Bazley's bounds for two electrons on a 3-sphere

Two electrons on the surface of a 3-sphere in ℝ⁴ have H = −½(∇₁² + ∇₂²) + V, with V = 2/r along the chord r, for unit radius. For a radius of 2 bohr the energy is E/4 hartree. E is the lowest level of symmetry ¹Fᵉ, whose states are functions of r times (ζ₁z₂ − ζ₂z₁)(ζ₁² − ζ₂²), with ζ = x + iy.

Bounds are rounded outwards (lower ones down, upper ones up). Gaps and other percentages come from the printed numbers.

Write the state as f(r) times the free state with orbital momenta 1 and 3. On f, H = 9 + K + V, and means ⟨…⟩ have the weight r⁶(4 − r²)^(5/2) on [0, 2]. Here Krᵏ = ¼k(k + 12) rᵏ − k(k + 5) rᵏ⁻², so Kr² = −14 + 7r² and Kr⁴ = −36r² + 16r⁴. ⟨Krᵏ⟩ = 0 and ⟨r⟩ = μ = (65536/15015)/π ≈ 1.389328 give ⟨r⁻¹⟩ = (13/24)μ, ⟨r²⟩ = 2, ⟨r³⟩ = (32/15)μ, ⟨r⁴⟩ = 9/2, ⟨r⁵⟩ = (256/51)μ, ⟨r⁶⟩ = 11, ⟨r⁷⟩ = (4096/323)μ, ⟨r⁸⟩ = 143/5 and ⟨r⁹⟩ = (32768/969)μ.

K has eigenfunctions f₀ = 1, f₁ = 1 − (1/2)r² and f₂ = 1 − (8/7)r² + (2/7)r⁴, at 0, 7 and 16, and ⟨f₁²⟩ = ⟨1 − r² + (1/4)r⁴⟩ = 1 − 2 + 9/8 = 1/8 and ⟨f₂²⟩ = ⟨1 − (16/7)r² + (92/49)r⁴ − (32/49)r⁶ + (4/49)r⁸⟩ = 1 − 32/7 + 414/49 − 352/49 + 572/245 = 1/35. If P projects on the first n, Schwarz's inequality gives Bazley's V ≥ P(PV⁻¹P)⁻¹P. K plus this smaller operator is an n × n matrix with all other levels untouched, so its levels are lower bounds. V⁻¹ = r/2 needs
⟨f₀|r|f₀⟩ = ⟨r⟩ = μ
⟨f₀|r|f₁⟩ = ⟨r − (1/2)r³⟩ = μ − (16/15)μ = −(1/15)μ
⟨f₁|r|f₁⟩ = ⟨r − r³ + (1/4)r⁵⟩ = μ − (32/15)μ + (64/51)μ = (31/255)μ
⟨f₀|r|f₂⟩ = ⟨r − (8/7)r³ + (2/7)r⁵⟩ = μ − (256/105)μ + (512/357)μ = −(1/255)μ
⟨f₁|r|f₂⟩ = ⟨r − (23/14)r³ + (6/7)r⁵ − (1/7)r⁷⟩ = μ − (368/105)μ + (512/119)μ − (4096/2261)μ = −(67/4845)μ
⟨f₂|r|f₂⟩ = ⟨r − (16/7)r³ + (92/49)r⁵ − (32/49)r⁷ + (4/49)r⁹⟩ = μ − (512/105)μ + (23552/2499)μ − (131072/15827)μ + (131072/47481)μ = (6493/237405)μ.
Normalized, V⁻¹ ≈ [[0.6947, −0.1310, −0.01612], [−0.1310, 0.6756, −0.1607], [−0.01612, −0.1607, 0.6650]], which is inverted before rounding.
n = 1 gives the level 2/(μ) ≈ 1.440 < 7, so E − 9 ≥ 1.439.
For n = 2, inverting and adding K gives [[1.494, 0.290], [0.290, 8.536]], with lowest eigenvalue 5.015 − √(3.521² + 0.290²) ≈ 1.482 < 16, so E − 9 ≥ 1.482.
For n = 3, inverting and adding K gives [[1.502, 0.318, 0.113], [0.318, 8.638, 0.404], [0.113, 0.404, 17.604]], with lowest eigenvalue 1.487 < 27, so E − 9 ≥ 1.487.

From above, ⟨1/r − (1/2)r⟩ = (13/24)μ − (1/2)μ = (1/24)μ and ⟨1/r − r + (1/4)r³⟩ = (13/24)μ − μ + (8/15)μ = (3/40)μ give the Ritz matrix [[1.505, 0.327], [0.327, 8.667]], with lowest eigenvalue 5.086 − √(3.581² + 0.327²) ≈ 1.490. Here are the bounds on E − 9, with gaps relative to V's shift of this level, about 1.49.
n | lower | upper | gap
1 | 1.439 | 1.506 | 4.5%
2 | 1.4822 | 1.4902 | 0.54%
4 | 1.48860 | 1.48924 | 0.043%
8 | 1.489159 | 1.489191 | 0.0021%
16 | 1.48918836 | 1.48918936 | 6.7×10⁻⁵%
32 | 1.489189309 | 1.489189333 | 1.6×10⁻⁶%
The last step divides the gap by (6.7×10⁻⁵)/(1.6×10⁻⁶) ≈ 42 ≈ 2^5.4, and 96% of the rest is the lower bound's, measured from the middle of the final enclosure. Even functions miss the cusp f′(0)/f(0) = 1/3. Inner projections and Rayleigh–Ritz on 6 powers of r, odd ones included (20 ms), give 1.48918933208 ≤ E − 9 ≤ 1.48918933219. Altogether 10.48918933208 ≤ E ≤ 10.48918933219.